Lehmann's bounds on two ¹Σg⁺ levels of two electrons on four charges 3/4 (line with spacings R, 2R/3 and R, R = 2.5 bohr)

Two electrons move in the continuum around fixed point charges: X(1), X(2), X(3) and X(4) lie on a line in that order, with spacings R, 2R/3 and R, where R = 2.5. In atomic units Ĥ = h₁ + h₂ + 1/r₁₂, with h = −∇²/2 − (3/4)/r_X(1) − (3/4)/r_X(2) − (3/4)/r_X(3) − (3/4)/r_X(4). Energies omit the Coulomb energy among the centres, (9/16)/1.667 + 2·(9/16)/2.5 + 2·(9/16)/4.167 + (9/16)/6.667 ≈ 1.142. The point group is D∞h, of whose rotations about the z axis only multiples of 45° are used to sort the states. In the sector ¹Σg⁺ (totally symmetric), the levels are E₀ ≤ E₁ ≤ …, with each multiplet counted once. Enclose the lowest few together.

Energy bounds are rounded outwards (lower ones and ρ down, upper ones up), and certified gaps are rounded up. The height above E₀ and its percentage come from the printed bounds.

The states of h below −0.225 are counted by the eigenvalues above 1 of its Birman–Schwinger kernel. Expanding that in 1540 Sturmians, with a bound on the rest, shows that eigenvalue number 28 is at most 0.976, so there are only 27: 5×σg + 4×σu + 3×πu + 2×πg + 2×δg + δu + φu. Gaussian orbitals |i⟩ approximate those, and 2×πu + 2×σu + 2×σg + πg + δg more allow for correlation. Bounds on their residuals prove h ≥ Σ eᵢ|i⟩⟨i| − 0.225(1 − P), where P projects on all 39. These are the main ones used below, with their radius about the centre of charge, their mean inverse distance from each kind of centre (which shows where they sit) and their e:

orbital | √⟨r²⟩ | ⟨1/r_X(1)⟩ | ⟨1/r_X(2)⟩ | e
1σg | 1.76 | 0.33 | 0.80 | −1.2254
1σu | 2.99 | 0.46 | 0.47 | −0.9259
2σg | 3.65 | 0.51 | 0.38 | −0.7529
3σg | 4.4 | 0.23 | 0.30 | −0.4912
4σg | 6.9 | 0.21 | 0.21 | −0.3457
5σg | 8.1 | 0.15 | 0.17 | −0.2743

Without repulsion a configuration has its bare energy, the sum of its e. A state with an electron outside P is only known to lie above −1.2254 − 0.225 = −1.4504, a ceiling on every bound from these orbitals. Bazley's projection restores part of the repulsion: by Cauchy–Schwarz, 1/r₁₂ is at least the operator that is (Q r₁₂ Q)⁻¹ on a set Q of configurations and 0 elsewhere, so that replacement lowers every level.

Alone in Q, a configuration is lifted by 1/⟨r₁₂⟩, which is less than its true ⟨1/r₁₂⟩, while the others stay at their bare energies. The lowest few are:

sector | configuration | bare | ⟨r₁₂⟩ | bare + 1/⟨r₁₂⟩ | ⟨1/r₁₂⟩
¹Σg⁺ | (1σg)² | −1.2254 − 1.2254 = −2.4508 | 2.251 | −2.01 | 0.593
¹Σg⁺ | 1σg 2σg | −1.2254 − 0.7529 = −1.9783 | 3.654 | −1.70 | 0.393
¹Σg⁺ | (1σu)² | −0.9259 − 0.9259 = −1.8518 | 3.750 | −1.59 | 0.393
¹Σg⁺ | 1σg 3σg | −1.2254 − 0.4912 = −1.7166 | 4.398 | −1.49 | 0.291
¹Σg⁺ | 1σg 4σg | −1.2254 − 0.3457 = −1.5711 | 6.695 | −1.42 | 0.204
¹Σg⁺ | (2σg)² | −0.7529 − 0.7529 = −1.5058 | 4.502 | −1.28 | 0.359
¹Σg⁺ | 1σg 5σg | −1.2254 − 0.2743 = −1.4997 | 7.834 | −1.37 | 0.165

That projection supplies a ρ ≤ Eₙ. Take the lowest n Ritz functions ψ of K correlated Gaussians, with upper bounds λ and residuals r = (Ĥ − λ)ψ. If their matrix of (Ĥ − x)(Ĥ − ρ) has k negative eigenvalues, then at least k levels lie between x and ρ, so Eₙ₋ₖ > x. That is Lehmann's bound. Even with half its kinetic energy, h is certified to stay above −1.65. So with T the electrons' kinetic energy and any s > 0, Ĥ + c ≥ (T + s)/2 for c = 3.3 + s/2. Dividing the product by Ĥ + c gives a weighted bound, in which (ρ + c)μ takes the place of ‖r‖² when x is near λ, for a certified μ ≥ 2⟨r|(T + s)⁻¹|r⟩. For comparison, "one by one" estimates the gap from applying that to single functions from the top down, each taking as its ρ the better of the result for the level above and Bazley's bound on it.

¹Σg⁺ has 7·8/2 (σg⊗σg) + 6·7/2 (σu⊗σu) + 5·6/2 (πu⊗πu) + 3·4/2 (πg⊗πg) + 3·4/2 (δg⊗δg) + 1·2/2 (δu⊗δu) + 1·2/2 (φu⊗φu) = 78 configurations. With Q made from the lowest orbitals:

orbitals | size of Q | E₀ ≥ | E₁ ≥ | E₂ ≥
1 | 1 | −2.0066 | −1.9783 | −1.8518
2 | 2 | −2.0021 | −1.9783 | −1.7166
3 | 4 | −1.9999 | −1.7166 | −1.6793
5 | 5 | −1.9968 | −1.7166 | −1.6791
7 | 10 | −1.9922 | −1.6725 | −1.5711
12 | 15 | −1.9920 | −1.6722 | −1.5711
18 | 29 | −1.9895 | −1.6679 | −1.5231
27 | 39 | −1.9890 | −1.6672 | −1.5226
33 | 59 | −1.9822 | −1.6575 | −1.5198
39 | 78 | −1.9783 | −1.6549 | −1.5179

Take n = 2, ρ = −1.518, s = 1 and c = 3.8. In brackets is each Ritz value's gap to its weighted lower bound, with both rounded outwards:

K | λ₀ | λ₁ | seconds
8 | −1.950 (0.204) | −1.623 (0.481) | 0.2
16 | −1.964 (0.040) | −1.637 (0.170) | 0.5
32 | −1.9672 (0.0098) | −1.641 (0.042) | 1.5
64 | −1.9679 (0.0015) | −1.6421 (0.0069) | 4.7
128 | −1.96801 (0.00017) | −1.64233 (0.00078) | 16
256 | −1.968030 (0.000016) | −1.642349 (0.000081) | 56

At K = 256, the certified gaps compare with the estimates from the matrix's diagonal alone:

level | ‖r‖²/(ρ − λ) | unweighted gap | μ(ρ + c)/(ρ − λ) | weighted gap | one by one
E₀ | 0.00677/0.450030 ≈ 0.015 | 0.016 | 3.02×10⁻⁶·2.282/0.450030 ≈ 1.5×10⁻⁵ | 0.000016 | 2.0×10⁻⁵
E₁ | 0.00712/0.124349 ≈ 0.057 | 0.058 | 4.36×10⁻⁶·2.282/0.124349 ≈ 8.0×10⁻⁵ | 0.000081 | 8.0×10⁻⁵

level | leading configurations (uncertified) | best enclosure | height above E₀
E₀ | (1σg)² 82%, 1σg 2σg 11% | [−1.968046, −1.968030] | —
E₁ | 1σg 2σg 59%, (1σu)² 16% | [−1.642430, −1.642349] | [0.325600, 0.325697] (±0.015%)